Relaxation rate of a birth–death process with cooperatively repressed production

A count n = 0, 1, 2, … rises by one at rate b(n) = 0.1n(n − 1) + 100/(n² + 36) (pairwise autocatalysis + cooperatively repressed production) and falls by one at rate d(n) = 0.2n(n + 1) (recombination with an excess partner). Bound the generator's gap Δ, with no cut-off on n.

Bounds are rounded outwards (lower ones down, upper ones up), and the constant B in Hardy's inequality is rounded up. Percentages come from the printed bounds.

For any observable f, the differences f(n+1) − f(n) decay under a tridiagonal matrix whose row n is −d(n), a(n) = b(n) + d(n+1), −b(n+1). Constants drop out, so its lowest level is Δ. A positive trial vector with successive ratios v(n) gives Chen's Barta-type bound Δ ≥ inf κ(n), κ = a(n) − d(n)/v(n−1) − b(n+1)v(n).
With v = 1, κ = (n⁵ + 4n⁴ + 77n³ + 218n² + 2476n + 3164)/[5(n² + 36)(n² + 2n + 37)], and runs 0.475, 0.803, 97/90, 1.30, 1.48, 1.65, …. Its least value is at n = 0, so Δ ≥ 0.475.

From π(n+1)/π(n) = b(n)/d(n+1), the equilibrium π runs 0.0155, 0.1075, 0.2421, 0.2724, 0.1922, 0.1000, 0.0433, 0.0170, 0.0063, 0.0023, …, with median 3. Hardy's inequality gives Δ ≥ 1/(4B), where B is the largest product of a tail's probability and the resistance Σ1/(πb) between it and the median. From the unrounded π, the largest on each side are 0.123 × 4.97 for n ≤ 1 and 0.170 × 2.97 for n ≥ 5. So Δ ≥ 1/(4 × 0.612) ≥ 0.408.

To force κ ≥ x, take p(n) = b(n+1)v(n) from the pivots p(n) = a(n) − x − b(n)d(n)/p(n−1). Long values of b, d and a are shown to five digits, but used unrounded:
n | b | d | a | p at x = 1.24, rounded down | at 1.25, up
0 | 25/9 | 0 | 143/45 | 1.937 | 1.928
1 | 100/37 | 0.4 | 722/185 | 2.104 | 2.092
2 | 2.7 | 1.2 | 5.1 | 2.32 | 2.302
3 | 127/45 | 2.4 | 307/45 | 2.662 | 2.63
4 | 203/65 | 4 | 593/65 | 3.19 | 3.124
5 | 222/61 | 6 | 3672/305 | 3.954 | 3.8
6 | 79/18 | 8.4 | 1403/90 | 5.024 | 4.638
7 | 457/85 | 11.2 | 1681/85 | 6.55 | 5.544
8 | 6.6 | 14.4 | 24.6 | 8.85 | 6.208
9 | 4712/585 | 18 | 30.055 | – | 5.451
10 | 331/34 | 22 | 6143/170 | – | −4.405
As p(8) ≥ b(9), continue with v = 1. Then κ(9 + j) − 1.24 ≥ (5j⁵ + 214j⁴ + 3977j³ + 38652j² + 199472j + 429388)/[25(j² + 20j + 136)(j² + 18j + 117)] ≥ 0, so Δ ≥ 1.24. The pivot −4.405 shows that a finite block has a level at or below 1.25, so Δ ≤ 1.25.

The same two tests, with x optimized:
pivots kept | tail v | Δ ≥ | Δ ≤ | width over the best upper bound | seconds
3 | 1 | 0.958 | 1.98 | 82% | 0.1
5 | 1 | 1.168 | 1.48 | 25% | 0.1
8 | 1 | 1.2398 | 1.274 | 2.7% | 0.1
10 | 1 | 1.2454 | 1.2523 | 0.55% | 0.09
13 | 1 | 1.24654 | 1.24710 | 0.045% | 0.1
15 | 1 | 1.24661 | 1.24672 | 0.0088% | 0.1
18 | 1 | 1.24662 | 1.24664 | 0.0016% | 0.1

So 1.24662 ≤ Δ ≤ 1.24664, a width of 0.0016% of the upper bound. Hardy reaches 33% of that bound, and v = 1 reaches 38%. The test function n has ⟨b⟩/Var n ≈ 3.08/2.37, about 1.04 times that bound (uncertified).